Ground-state bootstrap of an anharmonic well in a magnetic field

A spinless particle of unit mass and charge moves in ℝ², with ħ = 1, in a uniform field B = 1 across the plane. H = ½(p − A)² + V, with A = ½B(−y, x) and
  V = 0.25(x² + y²) − 0.5(x² + y²)² + 0.25(x² + y²)³ + 0.5x.
Bound the ground energy E₀ on both sides.

Bounds, including those on V and trial energies, are rounded outwards (lower ones down, upper ones up). Widths and growth factors come from the printed numbers, and keep two significant digits.

Expanded,
  H = 0.5p_x² + 0.5p_y² − 0.5xp_y + 0.5yp_x + 0.25x⁶ + 0.75x⁴y² + 0.75x²y⁴ + 0.25y⁶ − 0.5x⁴ − x²y² − 0.5y⁴ + 0.375x² + 0.375y² + 0.5x.
Means are averaged over the symmetry y → −y with complex conjugation. The equations of motion are
  i[H, x] = p_x + 0.5y
  i[H, y] = p_y − 0.5x
  i[H, p_x] = 0.5p_y − 1.5x⁵ − 3x³y² − 1.5xy⁴ + 2x³ + 2xy² − 0.75x − 0.5
  i[H, p_y] = −0.5p_x − 1.5x⁴y − 3x²y³ − 1.5y⁵ + 2x²y + 2y³ − 0.75y
and stationarity gives
  O = y: ⟨p_y⟩ − 0.5⟨x⟩ = 0
  O = p_x: 0.5⟨p_y⟩ − 1.5⟨x⁵⟩ − 3⟨x³y²⟩ − 1.5⟨xy⁴⟩ + 2⟨x³⟩ + 2⟨xy²⟩ − 0.75⟨x⟩ − 0.5 = 0
  O = xy: ⟨xp_y⟩ + ⟨yp_x⟩ − 0.5⟨x²⟩ + 0.5⟨y²⟩ = 0
  O = xp_x: ⟨p_x²⟩ + 0.5⟨xp_y⟩ + 0.5⟨yp_x⟩ − 1.5⟨x⁶⟩ − 3⟨x⁴y²⟩ − 1.5⟨x²y⁴⟩ + 2⟨x⁴⟩ + 2⟨x²y²⟩ − 0.75⟨x²⟩ − 0.5⟨x⟩ = 0
  O = yp_y: ⟨p_y²⟩ − 0.5⟨xp_y⟩ − 0.5⟨yp_x⟩ − 1.5⟨x⁴y²⟩ − 3⟨x²y⁴⟩ − 1.5⟨y⁶⟩ + 2⟨x²y²⟩ + 2⟨y⁴⟩ − 0.75⟨y²⟩ = 0
No operator lowers the ground energy, so ⟨O†[H, O]⟩ ≥ 0:
  O = x − iy: −⟨xp_y⟩ + ⟨yp_x⟩ + 0.5⟨x²⟩ + 0.5⟨y²⟩ + 1 ≥ 0
  O = p_x + ip_y: −0.5⟨p_x²⟩ − 0.5⟨p_y²⟩ + 1.5⟨x⁵p_y⟩ − 1.5⟨x⁴yp_x⟩ + 3⟨x³y²p_y⟩ − 3⟨x²y³p_x⟩ + 1.5⟨xy⁴p_y⟩ − 1.5⟨y⁵p_x⟩ − 2⟨x³p_y⟩ + 2⟨x²yp_x⟩ − 2⟨xy²p_y⟩ + 2⟨y³p_x⟩ + 0.75⟨xp_y⟩ − 0.75⟨yp_x⟩ + 0.5⟨p_y⟩ + 4.5⟨x⁴⟩ + 9⟨x²y²⟩ + 4.5⟨y⁴⟩ − 4⟨x²⟩ − 4⟨y²⟩ + 0.75 ≥ 0
  O = p_x − ip_y: 0.5⟨p_x²⟩ + 0.5⟨p_y²⟩ − 1.5⟨x⁵p_y⟩ + 1.5⟨x⁴yp_x⟩ − 3⟨x³y²p_y⟩ + 3⟨x²y³p_x⟩ − 1.5⟨xy⁴p_y⟩ + 1.5⟨y⁵p_x⟩ + 2⟨x³p_y⟩ − 2⟨x²yp_x⟩ + 2⟨xy²p_y⟩ − 2⟨y³p_x⟩ − 0.75⟨xp_y⟩ + 0.75⟨yp_x⟩ − 0.5⟨p_y⟩ + 4.5⟨x⁴⟩ + 9⟨x²y²⟩ + 4.5⟨y⁴⟩ − 4⟨x²⟩ − 4⟨y²⟩ + 0.75 ≥ 0
  O = p_x − ix: −⟨p_x²⟩ + 0.5⟨xp_y⟩ − 0.5⟨yp_x⟩ − 1.5⟨x⁶⟩ − 3⟨x⁴y²⟩ − 1.5⟨x²y⁴⟩ + 5.75⟨x⁴⟩ + 6.5⟨x²y²⟩ + 0.75⟨y⁴⟩ − 3.75⟨x²⟩ − ⟨y²⟩ − 0.5⟨x⟩ + 0.875 ≥ 0
  O = p_y − iy: −⟨p_y²⟩ + 0.5⟨xp_y⟩ − 0.5⟨yp_x⟩ − 1.5⟨x⁴y²⟩ − 3⟨x²y⁴⟩ − 1.5⟨y⁶⟩ + 0.75⟨x⁴⟩ + 6.5⟨x²y²⟩ + 5.75⟨y⁴⟩ − ⟨x²⟩ − 3.75⟨y²⟩ + 0.875 ≥ 0
Products of x and p are Weyl-ordered.

The lowest Landau level and V ≥ −0.541, which a sum of squares proves, give E₀ ≥ −0.041. With mixed moments, H equals 0.61 + v†Gv, where the positive pivots of G's Gaussian elimination show that it is a sum of squares:
  v = (p_y, ip_x, iy³, xy², x³, iy, x, 1), G = [0.5, −0.19, −0.075, 0, 0, −0.475, −0.25, 0; −0.19, 0.5, 0, 0.291, 0.212, 0.25, 0.267, 0.165; −0.075, 0, 0.25, −0.019, −0.0142, −0.25, 0.026, −0.0109; 0, 0.291, −0.019, 0.75, 0.375, 0.048, −0.5, 0; 0, 0.212, −0.0142, 0.375, 0.25, 0.035, −0.25, 0; −0.475, 0.25, −0.25, 0.048, 0.035, 0.891, 0.265, 0.027; −0.25, 0.267, 0.026, −0.5, −0.25, 0.265, 1.011, 0.25; 0, 0.165, −0.0109, 0, 0, 0.027, 0.25, 0.132], pivots ≈ 0.50, 0.43, 0.24, 0.55, 0.048, 0.0052, 0.0039, 0.019
So E₀ ≥ 0.61.

By themselves, squares O†O with O above weight 3 add nothing, since their leading terms can't cancel. They count in the rows that impose both ⟨O†O⟩ ≥ 0 and ⟨O†[H, O]⟩ ≥ 0. The weights are 1 for x and y and 3 for each momentum. The table has the least and greatest ⟨H⟩ that the constraints allow, for all O up to a weight, from exactly checked semidefinite duals. The width between them is relative to E₀ − min V ≈ 1.38.

constraints | free moments | lower | upper | width | seconds
squares only | 27 | 0.70 | none | — | 0.01
both, weight 3 | 27 | 0.70 | 1.41 | 0.51 | 0.07
both, weight 4 | 48 | 0.794 | 0.895 | 0.073 | 0.2
both, weight 5 | 76 | 0.8390 | 0.8439 | 0.0036 | 0.7
both, weight 6 | 106 | 0.840053 | 0.84024 | 1.4×10⁻⁴ | 3
both, weight 7 | 148 | 0.84010916 | 0.84010923 | 5.1×10⁻⁸ | 11

A trial state with 46 oscillator states a mode gives E₀ ≤ 0.84010919. With constraints left out at weight 5, each bound's distance from the opposite end of the best interval, [0.84010916, 0.84010919], grows by the factor in brackets:

restriction | lower | upper
momenta appear in no product | 0.812 (×25) | 1.38 (×140)
no O above weight 3 mixes variables | 0.799 (×37) | 1.06 (×58)
⟨O†[H, O]⟩ ≥ 0 only to weight 4, stationarity kept | 0.8378 (×2.1) | 0.865 (×6.6)
⟨O†O⟩ only to weight 4 | 0.816 (×22) | 0.887 (×12)

With ⟨H⟩ at most the trial state's energy, the constraints bound other means, beside uncertified values.

mean of | certified at weight 5 | an optimum with squares only
L = xp_y − yp_x | [0.0580, 0.0616] | 0.066
x² + y² | [0.8454, 0.8532] | 0.88
x | [−0.3431, −0.3369] | −0.36
x² − y² | [0.0884, 0.0935] | 0.084
(x² + y²)² | [1.218, 1.233] | 1.51

The trial states (x + iy)ᵐ exp(−(x² + y²)/4v) have energies
  m = 0: 0.25/v + 0.75v − 4v² + 12v³ ≤ 1.000 at v = 0.34
  m = 1: 0.5/v − 0.5 + 1.5v − 12v² + 48v³ ≤ 1.819 at v = 0.28
At B = 0, weight 5 and a trial state put the ground energy in [0.7450, 0.7466], so the diamagnetic shift is in [0.09350, 0.09511]. In other fields, at weight 5:

B | E₀ | ⟨xp_y − yp_x⟩
0.5 | [0.7690, 0.7748] | [0.0257, 0.0297]
1.5 | [0.9499, 0.9540] | [0.1014, 0.1077]
2 | [1.0945, 1.0979] | [0.1647, 0.1718]